The best order of 7 unequal screened charges in a linear harmonic trap

7 classical particles move on the x axis: 4 of kind A (charge q = 1, trap energy 0.5x²), 2 of kind B (charge q = 6, trap energy 3x²) and 1 of kind C (charge q = 9, trap energy 4.5x²). A pair at distance r adds qq′ exp(−r)/r. Find the order in the ground state, and enclose its energy E₀.

Bounds, including the cost of other orders, are rounded outwards (lower ones down, upper ones up), and the closest rival's energy down and its slack up. Percentages come from the printed bounds.

Clusters first. Write each trap energy as kx²/2. The k total 25, so Lagrange's identity bounds the trap energy below by Σ_pairs kk′r²/50, and each pair can be minimized alone.
pair | number | energy | best r | minimum
AA | 6 | (1/50)r² + exp(−r)/r | 2.112 | 0.1465
AB | 8 | (3/25)r² + 6 exp(−r)/r | 2.112 | 0.8790
AC | 4 | (9/50)r² + 9 exp(−r)/r | 2.112 | 1.3185
BB | 1 | (18/25)r² + 36 exp(−r)/r | 2.112 | 5.2740
BC | 2 | (27/25)r² + 54 exp(−r)/r | 2.112 | 7.9110
So E₀ ≥ 34.28. The sum of a triple's three such pair energies has the minimum (certified as below) AAA 0.571 (×4), ABA 2.096 (×12), ACA 2.982 (×6), ABB 7.981 (×4), ACB 11.139 (×8), BCB 26.470 (×1). Each pair lies in 5 triples, and dividing the total by 5 gives E₀ ≥ 38.56. The 35 clusters of 4, divided by 10, give 43.24. The 21 clusters of 5, divided by 10, give 47.30.

In a fixed order each pair energy is convex in x′ − x, so it lies above its tangent at trial positions, a constant force qq′ e⁻ʳ(1 + r)/r². The particles then decouple. With G the net force on one from the others, minimizing kx²/2 − Gx gives E ≥ E_trial − Σ (kx − G)²/(2k) for that whole order. Take AABCBAA at −3.19, −2.53, −1.5, 0, 1.5, 2.53, 3.19. For each later particle, a row gives the distance, the pair energy and the force on that particle.
A₁ | 0.66, 0.78311, 1.97 | 1.69, 0.6551, 1.043 | 3.19, 0.11616, 0.153 | 4.69, 0.01175, 0.014 | 5.72, 0.00057, 0.001 | 6.38, 0.00027, 0.0003
A₂ | 1.03, 2.07965, 4.099 | 2.53, 0.28337, 0.395 | 4.03, 0.02646, 0.033 | 5.06, 0.00125, 0.002 | 5.72, 0.00057, 0.001
B₃ | 1.5, 8.03269, 13.388 | 3, 0.59744, 0.797 | 4.03, 0.02646, 0.033 | 4.69, 0.01175, 0.014
C₄ | 1.5, 8.03269, 13.388 | 2.53, 0.28337, 0.395 | 3.19, 0.11616, 0.153
B₅ | 1.03, 2.07965, 4.099 | 1.69, 0.6551, 1.043
A₆ | 0.66, 0.78311, 1.97
particle | G | kx | slack
A₁ | −3.1813 | −3.19 | 3.8×10⁻⁵
A₂ | −2.56 | −2.53 | 0.00045
B₃ | −9.09 | −9 | 0.00068
C₄ | 0 | 0 | 0
B₅ | 9.09 | 9 | 0.00068
A₆ | 2.56 | 2.53 | 0.00045
A₇ | 3.1813 | 3.19 | 3.8×10⁻⁵
The rows' pair energies sum to 1.56696 + 2.3913 + 8.66834 + 8.43222 + 2.73475 + 0.78311, and the trap adds 30.07700. The minimum for AABCBAA is therefore in [54.6513, 54.6537].

trial for AABCBAA | lower | upper | gap/E₀
equal spacing 1.1 from −3.3, matched to the equilibrium | −35 | 64 | 181%
equilibrium rounded to 0.1 | 54.17 | 54.68 | 0.93%
equilibrium rounded to 0.01 | 54.6513 | 54.6537 | 0.0044%
equilibrium rounded to 0.001 | 54.653320 | 54.653334 | 2.6×10⁻⁵%
Measured from the final upper bound, the cluster bounds leave 37%, 29%, 21% and 13%.

The closest rival, AAABCBA, taken at −3.34, −2.71, −2.17, −1.24, 0.23, 1.77, 2.98, has the unbalanced forces 0.045, 0.007, −0.063, −0.187, 0.228, −0.073, 0.034, so it can't go below its energy less its slack, 55.206 − 0.010 = 55.196. Certifying all 54 orders (up to reflection) at their equilibria, in interval arithmetic, took 0.08 s. The table has the lowest 14 and the highest two.
rank | order | spacings | E, at least
1 | AABCBAA | 0.66, 1.03, 1.50, 1.50, 1.03, 0.66 | 54.653332
2 | AAABCBA | 0.63, 0.54, 0.93, 1.48, 1.54, 1.21 | 55.205
3 | AABBCAA | 0.65, 1.02, 1.32, 1.46, 1.21, 0.67 | 55.552
4 | AABCABA | 0.66, 1.03, 1.50, 0.98, 0.87, 1.20 | 55.647
5 | AAACBBA | 0.63, 0.55, 1.10, 1.45, 1.35, 1.21 | 55.66
6 | AABACBA | 0.65, 1.02, 0.85, 0.97, 1.53, 1.21 | 55.78
7 | AAABBCA | 0.62, 0.53, 0.92, 1.29, 1.47, 1.41 | 56.56
8 | ABACABA | 1.20, 0.87, 0.98, 0.98, 0.87, 1.20 | 56.65
9 | AACBABA | 0.67, 1.21, 1.45, 0.82, 0.85, 1.20 | 56.69
10 | AAABCAB | 0.63, 0.54, 0.93, 1.47, 1.00, 0.90 | 56.75
11 | AACABBA | 0.67, 1.20, 0.96, 0.81, 1.34, 1.20 | 56.77
12 | AAAABCB | 0.61, 0.51, 0.48, 0.87, 1.46, 1.58 | 56.92
13 | AAAACBB | 0.62, 0.52, 0.49, 1.03, 1.45, 1.39 | 56.96
14 | AAABACB | 0.62, 0.53, 0.92, 0.83, 0.95, 1.58 | 57.17
53 | BAAAABC | 0.80, 0.39, 0.37, 0.37, 0.73, 1.46 | 64.36
54 | BBAAAAC | 1.35, 0.73, 0.37, 0.36, 0.38, 0.90 | 64.79
The first equilibrium's energy is at most 54.653333. So 54.653332 ≤ E₀ ≤ 54.653333, and the ground state is AABCBAA. Any inequivalent order costs at least 0.55 more, about 1.0% of E₀.